Choosing moments to bound the energy of a 16-site piece of the square lattice in the Hubbard model

The sites, with one orbital each, lie on a square grid:

 1   2   3
 4   5   6
 7   8   9  10  11
        12  13  14
        15  16

The 22 nearest-neighbour bonds are 1–2–3, 4–5–6, 7–8–9–10–11, 12–13–14, 15–16, 1–4, 2–5, 3–6, 4–7, 5–8, 6–9, 9–12, 10–13, 11–14, 12–15 and 13–16. The Hamiltonian is H = −Σ tᵢⱼhᵢⱼ + U Σ nᵢ↑nᵢ↓, where hᵢⱼ = Σσ (c†ᵢσ cⱼσ + h.c.) hops along a bond. The hopping tᵢⱼ is 2 on 11–14 and 15–16, and 1 on the other bonds, with U = 8.

E₀ is the lowest energy of this finite lattice model with 16 electrons. Which of 11 families of constraints raise a lower bound on it most?

Bounds are rounded outwards (lower ones down, upper ones up), and in the table of candidates, shares between 1.5% and 2% are rounded down. Unless stated otherwise, gaps and percentages come from the printed numbers.

The one-electron levels are ±3.178, ±2.777, ±2.236, ±1.640, ±1.414, ±0.704 and 0 (four times), so 16 free electrons leave an open shell, with four in the four orbitals at 0, at a total of −23.90. With the interaction, the best determinant found, which breaks spin symmetry with |n↑ − n↓| up to 0.94, gives E₀ ≤ −6.667, and a matrix-product state of bond dimension 200 gives E₀ ≤ −8.480. Their difference, 1.813, serves as the correlation energy.

A ground state makes the matrix ⟨A†B⟩ positive semidefinite for A, B in any list of operators, and has ⟨A†(Σnᵢ − 16)⟩ = 0, so the least ⟨H⟩ under these conditions is a lower bound. The first list has 1, cᵢσ, nᵢ, nᵢ↑nᵢ↓, cᵢ↑cᵢ↓, the spins Sᵢ and their adjoints. Averaging over spin rotations, particle–hole conjugation and the four permutations of the sites that preserve H leaves 266 unknown moments, and the bound is −23.901, which up to rounding is no better than dropping the interaction. No state has the optimal moments found. They make site 11 empty, single and double with probabilities p₀ = 0.000, p₁ = 1.000 and p₂ = 0.000, for which Cauchy–Schwarz limits √(⟨h₁₀,₁₁⟩² + ⟨h₁₁,₁₄⟩²) to √(8p₁)(√p₀ + √p₂) = 0.00, yet they have √(0.503² + 1.767²) = 1.84.

At site 2 the equations of motion are
  [c₂↑, H] = −c₁↑ − c₃↑ − c₅↑ + 8n₂↓c₂↑,
  [n₂↓c₂↑, H] = 8n₂↓c₂↑ − (n₂↓c₁↑ − S⁻₂c₁↓ + c†₁↓c₂↑c₂↓) − (n₂↓c₃↑ − S⁻₂c₃↓ + c†₃↓c₂↑c₂↓) − (n₂↓c₅↑ − S⁻₂c₅↓ + c†₅↓c₂↑c₂↓).
They suggest some of these 11 candidates, each taken together with adjoints, spin-rotated images and i ↔ j:
- Hubbard operators: nᵢ↓cᵢ↑ on the 16 sites
- bond hops: c†ᵢσ cⱼσ′ on the 22 bonds
- spin-dressed electrons: Sᶻᵢcⱼ↑ + S⁻ᵢcⱼ↓ on the 22 bonds
- charge-dressed electrons: nᵢcⱼ↑ on the 22 bonds
- pair-dressed holes: c†ⱼ↓cᵢ↑cᵢ↓ on the 22 bonds
- assisted hops: Σσ (nᵢ,−σ − ½)c†ᵢσ cⱼσ on the 22 bonds
- spin-dressed Hubbard operators: Sᶻᵢ(nⱼ↓ − ½)cⱼ↑ + S⁻ᵢ(nⱼ↑ − ½)cⱼ↓ on the 22 bonds
- distant pair dressings: c†ₖ↓cᵢ↑cᵢ↓ on the 29 pairs i, k two bonds apart
- distant hops: c†ᵢσ cₖσ′ on the 29 pairs i, k two bonds apart
- two-site density matrices: ρ ⪰ 0 on the 22 bonds
- three-site density matrices: ρ ⪰ 0 on the 43 connected triples

Each round tries every candidate left. The table gives the share of the remaining gap that it closes, and the best is kept. A row ends when its family is kept, and too large means over 3500 moments. Nothing tried in round 6 reaches 2%, so we stop there. Figures for sets whose bounds aren't printed use unrounded values.

candidate | round 1 | round 2 | round 3 | round 4 | round 5 | round 6
Hubbard operators | 86%
bond hops | 69% | 0% | 10% | 0.1% | <0.1% | 0.1%
spin-dressed electrons | 0% | 61%
charge-dressed electrons | 68% | 13% | 2% | 6% | 5% | too large
pair-dressed holes | 47% | 4% | 1% | 8% | 6%
assisted hops | 44% | 0% | 0% | 1% | 0.1% | 0.1%
spin-dressed Hubbard operators | 0% | 33% | 20% | 39%
distant pair dressings | 0% | 1.8% | 1% | 4% | 5% | too large
distant hops | 0% | 0% | 36% | 0% | 0% | 0%
two-site density matrices | 35% | 0% | 0% | 0% | 0% | 0%
three-site density matrices | 71% | 24% | 44%

round | added | moments | largest block | seconds for the kept set | E₀ ≥ | gap/correlation energy
1 | Hubbard operators | 346 | 20 | 0.06 | −10.668 | 121%
2 | spin-dressed electrons | 742 | 42 | 0.4 | −9.334 | 47%
3 | three-site density matrices | 1368 | 42 | 3.1 | −8.958 | 26%
4 | spin-dressed Hubbard operators | 1918 | 64 | 5.0 | −8.771 | 16%
5 | pair-dressed holes | 2728 | 86 | 8.3 | −8.754 | 15%

The spin-dressed electrons work together with the Hubbard operators: they raise the bound by under 0.001 in round 1, but by 1.334 in round 2. Once the Hubbard operators are in, the gain from three-site density matrices falls from 10.880 to 0.529. Leaving one family out of the final set multiplies its gap by 6.2 (Hubbard operators), 3.0 (spin-dressed electrons), 2.5 (three-site density matrices), 1.61 (spin-dressed Hubbard operators) and 1.06 (pair-dressed holes).

Here are some uncertified moments of the optima found, beside the symmetry-averaged trial state's. Spin correlations are left out where the energy needn't fix them yet.

moment | round 1 | round 2 | round 5 | trial state
⟨n₁↑n₁↓⟩ | 0.036 | 0.036 | 0.037 | 0.035
⟨n₂↑n₂↓⟩ | 0.049 | 0.047 | 0.047 | 0.044
⟨n₃↑n₃↓⟩ | 0.036 | 0.035 | 0.037 | 0.035
⟨n₅↑n₅↓⟩ | 0.054 | 0.053 | 0.054 | 0.050
⟨n₆↑n₆↓⟩ | 0.047 | 0.046 | 0.048 | 0.044
⟨n₉↑n₉↓⟩ | 0.062 | 0.060 | 0.060 | 0.055
⟨n₁₀↑n₁₀↓⟩ | 0.041 | 0.042 | 0.041 | 0.038
⟨h₁₂⟩ | 0.698 | 0.645 | 0.623 | 0.592
⟨h₂₃⟩ | 0.695 | 0.617 | 0.587 | 0.547
⟨h₂₅⟩ | 0.574 | 0.497 | 0.461 | 0.445
⟨h₃₆⟩ | 0.703 | 0.652 | 0.648 | 0.632
⟨h₅₆⟩ | 0.590 | 0.548 | 0.533 | 0.485
⟨h₆₉⟩ | 0.620 | 0.533 | 0.497 | 0.437
⟨h₉,₁₀⟩ | 0.643 | 0.612 | 0.581 | 0.555
⟨S₁·S₂⟩ | – | −0.467 | −0.409 | −0.395
⟨S₂·S₃⟩ | – | −0.461 | −0.383 | −0.357
⟨S₂·S₅⟩ | – | −0.379 | −0.273 | −0.287
⟨S₃·S₆⟩ | – | −0.495 | −0.448 | −0.444
⟨S₅·S₆⟩ | – | −0.416 | −0.331 | −0.306
⟨S₆·S₉⟩ | – | −0.345 | −0.250 | −0.213

With the multipliers checked in interval arithmetic, the families kept give −8.754 ≤ E₀ ≤ −8.480. For other values of U, here is the bracket with the first list and Hubbard operators, and the share of it that one more family closes.

U | −8 | −2 | 1 | 2 | 4 | 16
E₀ ≤ | −72.477 | −33.593 | −20.452 | −17.593 | −13.296 | −4.709
E₀ ≥ | −74.668 | −34.818 | −21.139 | −18.818 | −15.219 | −6.377
bond hops | 0% | 0% | 0% | 0% | 0% | 0%
spin-dressed electrons | 12% | 11% | 52% | 56% | 58% | 64%
charge-dressed electrons | 20% | 12% | 6% | 7% | 10% | 16%
pair-dressed holes | 14% | 7% | 5% | 5% | 5% | 2%
assisted hops | 0% | 0% | 0% | 0% | 0% | 0%
spin-dressed Hubbard operators | 12% | 7% | 4% | 8% | 16% | 59%
distant pair dressings | 9% | 16% | 18% | 11% | 5% | 0.3%
distant hops | 0% | 0% | 0% | 0% | 0% | 0%
two-site density matrices | 0% | 0% | 0% | 0% | 0% | 0%
three-site density matrices | 24% | 9% | 7% | 9% | 15% | 33%